Weighted clusters for the spin-1/2 XXZ model on the maple-leaf lattice, J = (−1, −1, −0.5), Δ = −2

Spins 1/2 sit on the infinite maple-leaf lattice (3⁴.6). Its 2D cell has six sites (A1 to A6), and A4(0,−1) is A4 shifted by (0,−1) cells. Each cell's 15 bonds form three symmetry classes:
class 1, J₁ = −1: A1–A2, A1–A5, A2–A5, A3–A4, A3–A6, A4–A6 (making triangles)
class 2, J₂ = −1: A1–A4(0,−1), A2–A6, A3–A5(−1,0) (making dimers)
class 3, J₃ = −0.5: A1–A3(1,0), A1–A6(0,−1), A2–A3, A2–A4(0,−1), A4–A5(−1,0), A5–A6 (making hexagons)
H = Σ J (SˣᵢSˣⱼ + SʸᵢSʸⱼ + Δ SᶻᵢSᶻⱼ) counts each bond once, with Δ = −2 and ħ = 1. Bound the ground-state energy per site, e.

Bounds are rounded outwards (lower ones down, upper ones up). Gaps and percentages come from the printed numbers.

Let t₁, t₂, t₃ be the means of ⟨SˣSˣ + SʸSʸ⟩ over each class and z₁, z₂, z₃ those of ⟨SᶻSᶻ⟩ over each class. Then e = −t₁ − 0.5 t₂ − 0.5 t₃ + 2z₁ + z₂ + z₃. One bond splits by its total Sᶻ, with levels −1, 0, 0.5 in classes 1 and 2; −0.5, 0, 0.25 in class 3. Term by term, e ≥ −(3/2) × 1 − 0.5 = −2.0000.

Any state bounds e from above. These repeat a unit along the given cell vectors, perhaps with commuting or disjoint gates on top, so that interval arithmetic can evaluate them on the infinite lattice.
optimized unit | repeated by | e ≤
six unentangled spins | (1,0) (0,1) | −0.5 + 10⁻⁶
six spins with 15 commuting gates exp(−iθSᶻSᶻ), one a bond, in local axes | (1,0) (0,1) | −0.7246
one 12-site cluster | (1,2) (1,0) | −0.7015
two 12-site clusters joined by four 4-site, one 3-site and one 2-site gate | (2,4) (1,0) | −0.7441

For Anderson's cluster bound, spread one cell's total couplings, −6 for t₁, −3 for t₂, −3 for t₃, 12 for z₁, 6 for z₂ and 6 for z₃, over the matching terms in a cluster, to make an operator W. Averaged over its symmetry copies, ⟨W⟩ = 6e in the ground state, so e ≥ λ/6 for its lowest eigenvalue λ. The weights can be tuned, and other terms added with weights that cancel over equivalent places, since neither changes that average. These are six of 50 clusters tried with tuned weights, each the best trade-off of bound and simplicity in its size range, except V, picked as a weaker contrast:
I, A1 with four of its five neighbours: A1, A3(1,0), A5, A2, A4(0,−1)
II, A1 with its five neighbours and one further site: A1, A3(1,0), A5, A2, A4(0,−1), A6(0,−1), A3(0,−1)
III, a class-1 triangle with its six neighbours: A1, A2, A5, A6, A3(1,0), A4(0,−1), A3, A4(1,0), A6(0,−1)
IV, a class-1 triangle with its six neighbours and three further sites: A1, A2, A5, A6, A3(1,0), A4(0,−1), A3, A4(1,0), A6(0,−1), A4, A3(0,−1), A6(1,0)
V, a class-3 hexagon with six of its twelve neighbours: A1, A3(1,0), A2(1,0), A4(1,−1), A5(0,−1), A6(0,−1), A5, A1(1,0), A2(0,−1), A4(0,−1), A6(1,0), A3(1,−1)
VI, a class-2 bond with its six neighbours and six further sites: A1, A4(0,−1), A2, A6(0,−1), A5, A3(0,−1), A3(1,0), A5(−1,−1), A6, A2(0,−1), A3, A5(0,−1), A4(1,0), A1(−1,−1)

The table has certified lower bounds on e, with the number of free weights in brackets. The gap is from a row's best bound to the best trial state's energy, relative to that energy's magnitude, 0.7441.
cluster | sites | bonds by class | equal weights | tuned weights | added pair terms | added four-site terms | gap | seconds
I | 5 | 3+2+2 | −0.9088 | −0.8606 (8) | −0.8606 (10) | −0.8604 (20) | 16% | 0.1
II | 7 | 6+2+3 | −0.8973 | −0.8164 (16) | −0.8128 (22) | −0.8105 (98) | 8.9% | 0.6
III | 9 | 6+3+6 | −0.8964 | −0.8037 (4) | none free | −0.8034 (6) | 8.0% | 0.4
IV | 12 | 12+3+6 | −0.8942 | −0.7877 (8) | −0.7876 (12) | not run | 5.8% | 2
V | 12 | 6+6+6 | −1.0512 | none free | none free | not run | 41% | 0.2
VI | 14 | 10+5+10 | −0.8774 | −0.7833 (20) | −0.7768 (48) | not run | 4.4% | 34
On VI, tuned weights close 71% of the gap from −0.8774 and added pair terms 4.9%. The 9 sites of III beat the 12 of V by 0.2478.

Number the sites of IV from 1 to 12. Each row's terms share its weight evenly.
for | terms | equal weight | mean in a ground state of that W | tuned weight
t₁ | 1–2, 1–3, 2–3 | −1.5 | 0.127 | −5.24
t₁ | 4–7, 5–8, 6–9 | −1.5 | 0.185 | 0.42
t₁ | 4–10, 5–12, 6–11 | −1.5 | 0.250 | −1.54
t₁ | 7–10, 8–12, 9–11 | −1.5 | 0.417 | 0.36
t₂ | 1–6, 2–4, 3–5 | −3 | 0.394 | −3
t₃ | 1–5, 2–6, 3–4 | −1.5 | 0.127 | −1.34
t₃ | 1–9, 2–7, 3–8 | −1.5 | 0.240 | −1.66
z₁ | 1–2, 1–3, 2–3 | 3 | −0.015 | 6.73
z₁ | 4–7, 5–8, 6–9 | 3 | 0.038 | 3.66
z₁ | 4–10, 5–12, 6–11 | 3 | −0.095 | 0.48
z₁ | 7–10, 8–12, 9–11 | 3 | −0.191 | 1.13
z₂ | 1–6, 2–4, 3–5 | 6 | −0.173 | 6
z₃ | 1–5, 2–6, 3–4 | 3 | −0.020 | 3.27
z₃ | 1–9, 2–7, 3–8 | 3 | −0.092 | 2.73
Equal weights let z₁ be −0.191 on 7–10 but 0.038 on the equivalent 4–7. Tuning gives these two terms the weights 0.38 and 1.2, and both means become −0.067 in a mixture of the tuned W's lowest states. For total Sᶻ = 0, 1, 2, 3, 4, W's lowest levels are −4.7258, −4.6701, −4.5078, −3.9312, −2.7851, and no other sector goes below the least of them. With these rounded weights, interval Cholesky factorization proves W ≥ −4.7259, so e ≥ −0.7877.

The best lower bound is the table's entry for VI with added pair terms, whose certificate isn't printed. So −0.7768 ≤ e ≤ −0.7441, which is 0.2441 to 0.2768 below the unentangled state's −0.5. Diagonalizing 12 sites with periods (1,2) (1,0) gives an uncertified −0.7865, which the lower bound rules out for the infinite lattice.
uncertified mean | optimum of cluster VI | best trial state | difference × coefficient in e
t₁ | 0.2838 | 0.2779 | 0.0059
t₂ | 0.2846 | 0.2765 | 0.0041
t₃ | 0.2108 | 0.1952 | 0.0078
z₁ | −0.0679 | −0.0648 | 0.0062
z₂ | −0.0840 | −0.0819 | 0.0021
z₃ | −0.0255 | −0.0189 | 0.0066
The last column adds up to 0.0327, which is cluster VI's gap.

Retuning cluster IV, without added terms, at other values of Δ gives these bounds, beside some of its uncertified means:
Δ | e ≥ | z₁ | z₂ | z₃
−3.5 | −0.9873 | −0.07 | −0.10 | −0.04
−3 | −0.9183 | −0.07 | −0.09 | −0.04
−2.5 | −0.8517 | −0.07 | −0.09 | −0.03
−1.5 | −0.7268 | −0.06 | −0.08 | −0.03
−1 | −0.6696 | −0.06 | −0.07 | −0.03
0 | −0.5695 | −0.05 | −0.05 | −0.03
Used as a trial state at another Δ, the original ground state has energy e + (−z₁ − 0.5 z₂ − 0.5 z₃)(Δ + 2), which can't be below that row's bound. Since e ≤ −0.7441, Δ = 0 gives z₁ + 0.5 z₂ + 0.5 z₃ ≤ (−0.5695 + 0.7441)/(−2) ≤ −0.087 and Δ = −3.5 gives z₁ + 0.5 z₂ + 0.5 z₃ ≥ (−0.9873 + 0.7441)/1.5 ≥ −0.163.